H₆⁵⁺ as a chain of three pairs, lowest π state: a lower bound from the local energy, built term by term

An electron moves around these fixed nuclei, with positions (x, y, z) in bohr:
  1: charge 1 at (0, 0, −5.8)
  2: charge 1 at (0, 0, −3.8)
  3: charge 1 at (0, 0, −1)
  4: charge 1 at (0, 0, 1)
  5: charge 1 at (0, 0, 3.8)
  6: charge 1 at (0, 0, 5.8)
E is the lowest level that is odd in x. In atomic units, without the constant repulsion between the nuclei, H = −∇²/2 + V, where V is the sum over the nuclei of −(charge)/(distance from the nucleus). The lowest such state is χ = x times a positive function, as it has no nodes beyond those that its symmetry forces. Since ∇²χ = 0, ∇²(χf) = χΔf, where Δf = ∇²f + 2∇χ·∇f/χ.
A variational calculation with many Gaussians gives E ≈ −1.2493 (computed). The task is to prove a lower bound without a basis set.

Terms that are alike share a coefficient, and are written as sums:
  Σ is over all the nuclei
  Σ_A is over nuclei 1 and 6
  Σ_B is over nuclei 2 and 5
  Σ_C is over nuclei 3 and 4
  Σ_K is over the pairs (1, 2) and (6, 5), 2.0 apart
  Σ_L is over the pair (3, 4), 2.0 apart
  Σ_M is over the pairs (2, 3) and (5, 4), 2.8 apart
Inside a sum, a is the electron's distance from the first nucleus and b from the second. So |∇a| = 1 and Δa = 4/a, and c = ∇a·∇b is the cosine of the angle between the directions to the two nuclei. Also r² = x² + y² + z².

The local energy of φ = χ exp(−S) is
  W = Hφ/φ = V + ΔS/2 − |∇S|²/2.
For any state ψ of this symmetry, integration by parts gives ⟨ψ|H − W|ψ⟩ = ∫|∇ψ − ψ∇φ/φ|²/2 ≥ 0, so E ≥ inf W (Barta's inequality). Here S must be finite inside the region. It may have cusps, but no kink across a surface, which would add a delta function to W. W is concave in the coefficients of S, so optimizing them is a convex problem with one constraint for each configuration, and only a few constraints are active. Adding a multiple of f to S changes W at the rate Δf/2 − ∇S·∇f. It can raise the best bound by at most its coefficient times the sum of these rates, weighted by the active constraints' Lagrange multipliers. Limits are for ε → 0⁺. Where W diverges, the constraint is that its leading coefficient is not negative, and the rates are those of that coefficient. The rates use the printed coefficients. Multipliers and optimized values are only computed. The multipliers add up to 1, apart from those where W diverges, and negligible ones are left out. “Proved” means that W ≥ the bound was verified for all configurations by interval arithmetic on boxes, with 1/r as a coordinate far away, and with each pole bounded through its coefficient. Proved bounds are rounded down, and the gaps and their percentages come from the bounds and E as printed.

Start with S = α Σ_A(a) + β Σ_B(a) + γ Σ_C(a), a product of orbitals on all the nuclei. W's poles at the nuclei must not be negative, so α ≥ 1/2, β ≥ 1/2 and γ ≥ 1/2. But far away all the ∇a are parallel, so |∇S|² tends to at least 9, and the best bound is only −9/2. S needs each cusp only near its own nucleus.

Each new term comes from a scan of simple ones, with additive constants sized from the variational calculation. Every candidate in turn is added, with all the coefficients roughly optimized, and one is picked by how close its bound comes to the computed E, with a penalty for a long formula. The other candidates shown are sampled afterwards, favouring those that gain, but leaving out any that beat it or nearly tie. Pairs of the candidates shown are tried too, though some may be skipped. A pair is kept only if it looks clearly better than those tried that include the term picked and have no tiny coefficient. The search also tries dropping a term that it added earlier, or changing any additive constant in it. These tries are reported only when they are adopted.

Round 1. About 180 candidates are tried for a term δf, including these:
  f = ln(Σ_A(exp(−0.6a)) + Σ_B(exp(−0.6a)) + 2 Σ_C(exp(−0.6a))).
  f = ln(Σ(1/(10 + a))), for which, with m for the sum, ∇m = Σ((−1/(10 + a)²)∇a), Δm = Σ(2/(10 + a)³ − 4/(a(10 + a)²)) and Δf = Δm/m − |∇m|²/m².
  f = Σ_C(ln(20 + a²)), Δf = Σ_C(10/(20 + a²) − 4a²/(20 + a²)²).
  f = Σ_A(ln(2 + a)), Δf = Σ_A(4/(a(2 + a)) − 1/(2 + a)²).
  f = Σ_M(ab/(0.5 + a + b)), Δf = Σ_M(4a/(b(0.5 + a + b)) + 4b/(a(0.5 + a + b)) + 2c/(0.5 + a + b) − 2a(3 + c)/(0.5 + a + b)² − 2b(3 + c)/(0.5 + a + b)² + 4ab(1 + c)/(0.5 + a + b)³).
With all the coefficients optimized again:
  f | best δ | bound
  ln(Σ_A(exp(−0.6a)) + Σ_B(exp(−0.6a)) + 2 Σ_C(exp(−0.6a))) | −1.2 | −1.260
  ln(Σ(1/(10 + a))) | −28 | −1.309
  Σ_C(ln(20 + a²)) | no gain (meaning under about 1% of what is left to gain)
  Σ_A(ln(2 + a)) | 8.0 | −1.366
  Σ_M(ab/(0.5 + a + b)) | 0.75 | −1.711
Keep ln(Σ_A(exp(−0.6a)) + Σ_B(exp(−0.6a)) + 2 Σ_C(exp(−0.6a))), so that S = α Σ_A(a) + β Σ_B(a) + γ Σ_C(a) + δ ln(Σ_A(exp(−0.6a)) + Σ_B(exp(−0.6a)) + 2 Σ_C(exp(−0.6a))).
With δ = −1.2, γ = 0.076, β = 0.128 and α = 0.125, E ≥ −1.2611 is proved, which leaves a gap of 0.012 to the computed E.

Round 2. About 160 candidates are tried for a term ηf, including these:
  f = ln(5 + r²), Δf = 10/(5 + r²) − 4r²/(5 + r²)².
  f = Σ_L(ab/(2 + a + b)), Δf = Σ_L(4a/(b(2 + a + b)) + 4b/(a(2 + a + b)) + 2c/(2 + a + b) − 2a(3 + c)/(2 + a + b)² − 2b(3 + c)/(2 + a + b)² + 4ab(1 + c)/(2 + a + b)³).
  f = Σ_M((a − b)³), Δf = Σ_M(−12a²/b + 48a + 12b²/a − 48b − 12ac + 12bc).
  f = Σ_M(ln(20 + ab)), Δf = Σ_M(4a/(b(20 + ab)) + 4b/(a(20 + ab)) + 2c/(20 + ab) − a²/(20 + ab)² − b²/(20 + ab)² − 2abc/(20 + ab)²).
  f = Σ_K(ab/(5 + a + b)), Δf = Σ_K(4a/(b(5 + a + b)) + 4b/(a(5 + a + b)) + 2c/(5 + a + b) − 2a(3 + c)/(5 + a + b)² − 2b(3 + c)/(5 + a + b)² + 4ab(1 + c)/(5 + a + b)³).
  f = Σ_A(ln(2 + a²)), Δf = Σ_A(10/(2 + a²) − 4a²/(2 + a²)²).
  f = Σ_L((a − b)²), Δf = Σ_L(20 − 8a/b − 8b/a − 4c).
With all the coefficients optimized again:
  f | best η | bound
  ln(5 + r²) | 0.11 | −1.2576
  Σ_L(ab/(2 + a + b)) | −0.21 | −1.2568
  Σ_M((a − b)³) | no gain
  Σ_M(ln(20 + ab)) | 0.47 | −1.2553
  Σ_K(ab/(5 + a + b)) | no gain
  Σ_A(ln(2 + a²)) | −0.11 | −1.2595
  Σ_L((a − b)²) | 0.015 | −1.2560
Keep Σ_M(ln(20 + ab)), so that S = α Σ_A(a) + β Σ_B(a) + γ Σ_C(a) + δ ln(Σ_A(exp(−0.6a)) + Σ_B(exp(−0.6a)) + 2 Σ_C(exp(−0.6a))) + η Σ_M(ln(20 + ab)).
With η = 0.47, δ = −1.2, γ = −0.007, β = 0.14 and α = 0.095, E ≥ −1.2555 is proved, which leaves a gap of 0.0062.
At the optimum, the active constraints are:
  (1) (2.4, 0, 1.9), 2.6 from nucleus 4: multiplier 0.52
  (2) (1.5, 0, 0), 1.8 from nuclei 3 and 4: multiplier 0.32
  (3) (0.7, 0, 2.1), 1.3 from nucleus 4: multiplier 0.1
  (4) (0, 0, 7.4), 1.6 from nucleus 6: multiplier 0.06

Round 3. About 160 candidates are tried for a term ζf, including these:
  f = ln(Σ(1/(1 + a)⁴)), for which, with m for the sum, ∇m = Σ((−4/(1 + a)⁵)∇a), Δm = Σ(20/(1 + a)⁶ − 16/(a(1 + a)⁵)) and Δf = Δm/m − |∇m|²/m².
  f = ln(Σ_A(exp(−0.4a)) + 2 Σ_B(exp(−0.4a)) + Σ_C(exp(−0.4a))).
  f = Σ_K(ln(a + b)), Δf = Σ_K(4/(a(a + b)) + 4/(b(a + b)) − 2(1 + c)/(a + b)²).
  f = Σ_A(√(5 + a²)), Δf = Σ_A(5/√(5 + a²) − a²/((5 + a²)√(5 + a²))).
  f = Σ_M((a − b)²/(a + b)²), Δf = Σ_M(8(a − b)/(a(a + b)²) − 8(a − b)/(b(a + b)²) + 4(1 − c)/(a + b)² − 8(a − b)²/(a(a + b)³) − 8(a − b)²/(b(a + b)³) + 12(1 + c)(a − b)²/(a + b)⁴).
  f = Σ_C(ln(0.5 + a)), Δf = Σ_C(4/(a(0.5 + a)) − 1/(0.5 + a)²).
  f = Σ_K(b/(2 + a)), Δf = Σ_K(4/(b(2 + a)) − 4b/(a(2 + a)²) − 2c/(2 + a)² + 2b/(2 + a)³).
With all the coefficients optimized again:
  f | rates at (1), (2), (3), (4) | weighted sum | best ζ | bound
  ln(Σ(1/(1 + a)⁴)) | 0.40, 0.030, −0.45, 0.53 | 0.20 | 0.017 | −1.2522
  ln(Σ_A(exp(−0.4a)) + 2 Σ_B(exp(−0.4a)) + Σ_C(exp(−0.4a))) | 0.0689, −0.0674, −0.281, 0.210 | −0.0012 | no gain
  Σ_K(ln(a + b)) | −0.050, 0.023, 0.29, −0.35 | −0.011 | −0.086 | −1.2545
  Σ_A(√(5 + a²)) | −0.101, 0.257, 0.579, −1.14 | 0.019 | 0.14 | −1.2538
  Σ_M((a − b)²/(a + b)²) | 0.056, −0.0088, 0.32, 0.030 | 0.060 | 0.034 | −1.2543
  Σ_C(ln(0.5 + a)) | −0.21, 0.18, 0.37, −0.30 | −0.033 | −0.014 | −1.2551
  Σ_K(b/(2 + a)) | −0.025, 0.015, 0.15, −0.21 | −0.0058 | −0.24 | −1.2547
Keep ln(Σ(1/(1 + a)⁴)), so that S = α Σ_A(a) + β Σ_B(a) + γ Σ_C(a) + δ ln(Σ_A(exp(−0.6a)) + Σ_B(exp(−0.6a)) + 2 Σ_C(exp(−0.6a))) + η Σ_M(ln(20 + ab)) + ζ ln(Σ(1/(1 + a)⁴)).
With ζ = 0.017, η = 0.34, δ = −1.218, γ = 0.019, β = 0.114 and α = 0.132, E ≥ −1.2524 is proved, which leaves a gap of 0.0031.
At the optimum, the active constraints are:
  (1) (2.45, 0, 2.21), 2.7 from nucleus 4: multiplier 0.7
  (2) (1.2, 0, 0), 1.6 from nuclei 3 and 4: multiplier 0.22
  (3) (0, 0, 1.8), 0.80 from nucleus 4: multiplier 0.06
  (4) (0, 0, 7.7), 1.9 from nucleus 6: multiplier 0.02
  (5) (ε, 0, 3.8), on nucleus 5: εW → 2β − 0.667δ + 0.28η − 7.86ζ − 1 (to three digits), multiplier 0.0098
  (6) (ε, 0, 1), on nucleus 4: εW → 2γ − 0.822δ + 0.28η − 7.85ζ − 1 (to three digits), multiplier 0.0015

Round 4. About 150 candidates are tried for a term κf, including these:
  f = Σ_K((a − b)²/(a + b)²), Δf = Σ_K(8(a − b)/(a(a + b)²) − 8(a − b)/(b(a + b)²) + 4(1 − c)/(a + b)² − 8(a − b)²/(a(a + b)³) − 8(a − b)²/(b(a + b)³) + 12(1 + c)(a − b)²/(a + b)⁴).
  f = ln(Σ(exp(−0.6a))), for which, with m for the sum, ∇m = Σ((−0.6 exp(−0.6a))∇a), Δm = Σ((0.36 − 2.4/a) exp(−0.6a)) and Δf = Δm/m − |∇m|²/m².
  f = ln(Σ_A(exp(−a)) + 0.5 Σ_B(exp(−a)) + Σ_C(exp(−a))).
  f = Σ_A(√(5 + a²)).
With all the coefficients optimized again:
  f | rates at (1), (2), (3), (4), (5), (6) | weighted sum | best κ | bound
  Σ_K((a − b)²/(a + b)²) | 0.017, −0.0049, −0.11, 0.028, −4, 0 | −0.034 | −0.019 | −1.25217
  ln(Σ(exp(−0.6a))) | 0.138, −0.261, −0.707, 0.290, −0.771, −0.742 | −0.0061 | −0.028 | −1.25219
  ln(Σ_A(exp(−a)) + 0.5 Σ_B(exp(−a)) + Σ_C(exp(−a))) | 0.307, −0.464, −1.44, 0.362, −1.42, −1.70 | 0.017 | 0.043 | −1.25148
  Σ_A(√(5 + a²)) | −0.125, 0.372, 0.672, −1.32, 0, 0 | 0.0083 | 0.078 | −1.25176
Keep ln(Σ_A(exp(−a)) + 0.5 Σ_B(exp(−a)) + Σ_C(exp(−a))), so that S = α Σ_A(a) + β Σ_B(a) + γ Σ_C(a) + δ ln(Σ_A(exp(−0.6a)) + Σ_B(exp(−0.6a)) + 2 Σ_C(exp(−0.6a))) + η Σ_M(ln(20 + ab)) + ζ ln(Σ(1/(1 + a)⁴)) + κ ln(Σ_A(exp(−a)) + 0.5 Σ_B(exp(−a)) + Σ_C(exp(−a))).
With κ = 0.04, ζ = 0.0166, η = 0.32, δ = −1.296, γ = 0.0215, β = 0.117 and α = 0.1225, E ≥ −1.2516 is proved, which leaves a gap of 0.0023.
At the optimum, the active constraints are:
  (1) (2.3, 0, 1.6), 2.4 from nucleus 4: multiplier 0.67
  (2) (1.44, 0, 0.66), 1.5 from nucleus 4: multiplier 0.2
  (3) (1, 0, 1.5), 1.1 from nucleus 4: multiplier 0.09
  (4) (0, 0, 7.6), 1.8 from nucleus 6: multiplier 0.04
  (5) (ε, 0, 1), on nucleus 4: εW → 2γ − 0.822δ + 0.28η − 7.85ζ − 1.7κ − 1 (to three digits), multiplier 0.016
  (6) (ε, 0, 3.8), on nucleus 5: εW → 2β − 0.667δ + 0.28η − 7.86ζ − 1.42κ − 1 (to three digits), multiplier 0.0046

Round 5. About 140 candidates are tried for a term νf, including these:
  f = Σ_C(ln(5 + a)), Δf = Σ_C(4/(a(5 + a)) − 1/(5 + a)²).
  f = Σ_B(ln(5 + a)), Δf = Σ_B(4/(a(5 + a)) − 1/(5 + a)²).
  f = Σ_K(1/(a² + b²)), Δf = Σ_K(−20/(a² + b²)² + 8a²/(a² + b²)³ + 8b²/(a² + b²)³ + 16abc/(a² + b²)³).
  f = Σ_C(ln(2 + a)), Δf = Σ_C(4/(a(2 + a)) − 1/(2 + a)²).
  f = Σ_A(ln(2 + a)).
With all the coefficients optimized again:
  f | rates at (1), (2), (3), (4), (5), (6) | weighted sum | best ν | bound
  Σ_C(ln(5 + a)) | −0.0603, 0.109, 0.169, −0.181, 0.400, 0 | −0.0042 | −0.16 | −1.25122
  Σ_B(ln(5 + a)) | −0.019, 0.035, 0.091, −0.18, 0, 0.40 | −0.0029 | −0.29 | −1.25109
  Σ_K(1/(a² + b²)) | 0.0041, 0.0014, −0.0056, 0.040, 0, 0 | 0.0041 | 0.031 | −1.25136
  Σ_C(ln(2 + a)) | −0.113, 0.167, 0.294, −0.242, 1.00, 0 | −0.0095 | −0.054 | −1.25121
  Σ_A(ln(2 + a)) | −0.015, 0.022, 0.065, −0.18, 0, 0 | −0.007 | −0.23 | −1.25069
Keep Σ_A(ln(2 + a)), so that S = α Σ_A(a) + β Σ_B(a) + γ Σ_C(a) + δ ln(Σ_A(exp(−0.6a)) + Σ_B(exp(−0.6a)) + 2 Σ_C(exp(−0.6a))) + η Σ_M(ln(20 + ab)) + ζ ln(Σ(1/(1 + a)⁴)) + κ ln(Σ_A(exp(−a)) + 0.5 Σ_B(exp(−a)) + Σ_C(exp(−a))) + ν Σ_A(ln(2 + a)).
With ν = −0.22, κ = 0.06, ζ = 0.015, η = 0.31, δ = −1.364, γ = 0.0116, β = 0.108 and α = 0.1696, E ≥ −1.25074 is proved, which leaves a gap of 0.0014.

So far, S = 0.1696 Σ_A(a) + 0.108 Σ_B(a) + 0.0116 Σ_C(a) − 1.364 ln(Σ_A(exp(−0.6a)) + Σ_B(exp(−0.6a)) + 2 Σ_C(exp(−0.6a))) + 0.31 Σ_M(ln(20 + ab)) + 0.015 ln(Σ(1/(1 + a)⁴)) + 0.06 ln(Σ_A(exp(−a)) + 0.5 Σ_B(exp(−a)) + Σ_C(exp(−a))) − 0.22 Σ_A(ln(2 + a))
gives E ≥ −1.25074. The gap is 0.12% of the binding energy, −E.

The search went further. Those steps are left out, as each gained little or was not proved, but they did lead to a better bound. The best one proved is E ≥ −1.25059, which leaves a gap of 0.0013, and comes from
  S = 0.1762 Σ_A(a) + 0.107 Σ_B(a) + 0.0111 Σ_C(a) − 1.41 ln(Σ_A(exp(−0.6a)) + Σ_B(exp(−0.6a)) + 2 Σ_C(exp(−0.6a))) + 0.29 Σ_M(ln(20 + ab)) + 0.015 ln(Σ(1/(1 + a)⁴)) + 0.08 ln(Σ_A(exp(−a)) + 0.5 Σ_B(exp(−a)) + Σ_C(exp(−a))) − 0.25 Σ_A(ln(2 + a)) − 0.002 Σ_M(ln(2 + (a − b)²)).